A Lovász matrix for ten Majorana fermions with seven couplings

The γᵢ are Hermitian, with γᵢγⱼ + γⱼγᵢ = 2δᵢⱼ, and act on 32 states, of both fermion parities. A string is a Hermitian product such as iγ₁γ₂, and squares to 1. Enclose the lowest eigenvalue E₀ of
  H = iγ₃γ₇ + 2γ₁γ₂γ₆γ₈ + γ₁γ₂γ₈γ₉ − γ₁γ₄γ₇γ₉ + γ₁γ₅γ₆γ₉ + γ₃γ₄γ₅γ₆ − 2γ₃γ₅γ₉γ₁₀

Bounds are rounded outwards (lower ones down, upper ones up). Percentages come from the rounded numbers as printed.

These terms anticommute:
  iγ₃γ₇ with γ₁γ₄γ₇γ₉, γ₃γ₄γ₅γ₆, γ₃γ₅γ₉γ₁₀
  γ₁γ₂γ₆γ₈ with γ₁γ₂γ₈γ₉, γ₁γ₄γ₇γ₉, γ₃γ₄γ₅γ₆
  γ₁γ₂γ₈γ₉ with γ₃γ₅γ₉γ₁₀
  γ₁γ₄γ₇γ₉ with γ₃γ₄γ₅γ₆, γ₃γ₅γ₉γ₁₀
On any set of mutually anticommuting strings P, Σ⟨P⟩² ≤ 1, because the operator Σ⟨P⟩P has the mean Σ⟨P⟩² and squares to that same number. These inequalities can be added with weights. The weighted sets
  4 × {γ₁γ₅γ₆γ₉}
  7 × {γ₁γ₂γ₆γ₈, γ₁γ₄γ₇γ₉, γ₃γ₄γ₅γ₆}
  3 × {γ₁γ₂γ₆γ₈, γ₁γ₂γ₈γ₉}
  7 × {iγ₃γ₇, γ₁γ₄γ₇γ₉, γ₃γ₅γ₉γ₁₀}
  3 × {γ₁γ₂γ₈γ₉, γ₃γ₅γ₉γ₁₀}
add up to 7⟨iγ₃γ₇⟩² + 10⟨γ₁γ₂γ₆γ₈⟩² + 6⟨γ₁γ₂γ₈γ₉⟩² + 14⟨γ₁γ₄γ₇γ₉⟩² + 4⟨γ₁γ₅γ₆γ₉⟩² + 7⟨γ₃γ₄γ₅γ₆⟩² + 10⟨γ₃γ₅γ₉γ₁₀⟩² ≤ 24. By Cauchy–Schwarz, with each squared coupling divided by its coefficient in that sum,
  ⟨H⟩² ≤ 24·(1/7 + 4/10 + 1/6 + 1/14 + 1/4 + 1/7 + 4/10) = 1322/35,
so E₀ ≥ −6.1459.

The strings γ₁γ₂γ₈γ₉, γ₁γ₂γ₆γ₈, γ₃γ₄γ₅γ₆, iγ₃γ₇, γ₃γ₅γ₉γ₁₀ form an odd cycle in which only neighbours anticommute, so such sets need not be optimal. Write H = Σ hₖPₖ, in the order of H's terms. For a real symmetric N ⪰ 0, the operator Σ NₖₗPₖPₗ is a sum of squares, and the entries of anticommuting pairs drop out of it. With Nₖₗ = −hₖhₗ for commuting pairs, take N =
  [2, −2, −1, −1, −1, 0, −2]
  [−2, 6, 1, 0, −2, 2, 4]
  [−1, 1, 2, 1, −1, −1, −1]
  [−1, 0, 1, 1, 1, −1, 0]
  [−1, −2, −1, 1, 5, −1, 2]
  [0, 2, −1, −1, −1, 2, 2]
  [−2, 4, −1, 0, 2, 2, 6]
It is positive semidefinite, since
  xᵀNx = (−x₁ + x₃ + x₄ + x₅ − x₆)² + (x₁ − 2x₂ − x₆ − 2x₇)² + (1/2)(2x₂ + x₃ − 2x₅)² + (1/2)(x₃ − 2x₅ − 2x₇)².
All cross terms cancel in H² + Σ NₖₗPₖPₗ = 13 + 24. So H² ≤ 37 and E₀ ≥ −√37 ≥ −6.0828.

For an upper bound, start from the uniform mixture with γ₁γ₂γ₆γ₈ = γ₁γ₅γ₆γ₉ = −1, γ₃γ₅γ₉γ₁₀ = 1. With c = cos θ and s = sin θ, U = exp(iθG/2) has U†PU = cP + i·sPG if P anticommutes with G. Apply U in turn for
  G = γ₅γ₇γ₉γ₁₀, c₁ = 15/17, s₁ = −8/17
  G = iγ₁γ₂γ₃γ₄γ₅γ₈, c₂ = 12/13, s₂ = −5/13
  G = iγ₆γ₉, c₃ = 40/41, s₃ = −9/41
  G = iγ₂γ₄γ₆γ₇γ₈γ₉, c₄ = 40/41, s₄ = −9/41
Only products of the fixed strings have nonzero means in the starting state, so ⟨iγ₃γ₇⟩ = s₁c₂c₄ = −3840/9061, ⟨γ₁γ₂γ₆γ₈⟩ = −c₂c₃c₄ = −19200/21853, ⟨γ₁γ₂γ₈γ₉⟩ = c₂s₃c₄ = −4320/21853, ⟨γ₁γ₄γ₇γ₉⟩ = −c₂c₃s₄ = 4320/21853, ⟨γ₁γ₅γ₆γ₉⟩ = −1, ⟨γ₃γ₄γ₅γ₆⟩ = s₂c₃ = −200/533, ⟨γ₃γ₅γ₉γ₁₀⟩ = c₁c₃c₄ = 24000/28577. This gives ⟨H⟩ = −3840/9061 + 2·(−19200/21853) − 4320/21853 − 4320/21853 − 1 − 200/533 − 2·(24000/28577) ≤ −5.6312.

Hence −6.0828 ≤ E₀ ≤ −5.6312, a gap of 8.0% of the trial energy's depth below the spectrum's mean (at 0). Numerically (uncertified) E₀ ≈ −5.8818, so the upper bound has 55% of the slack.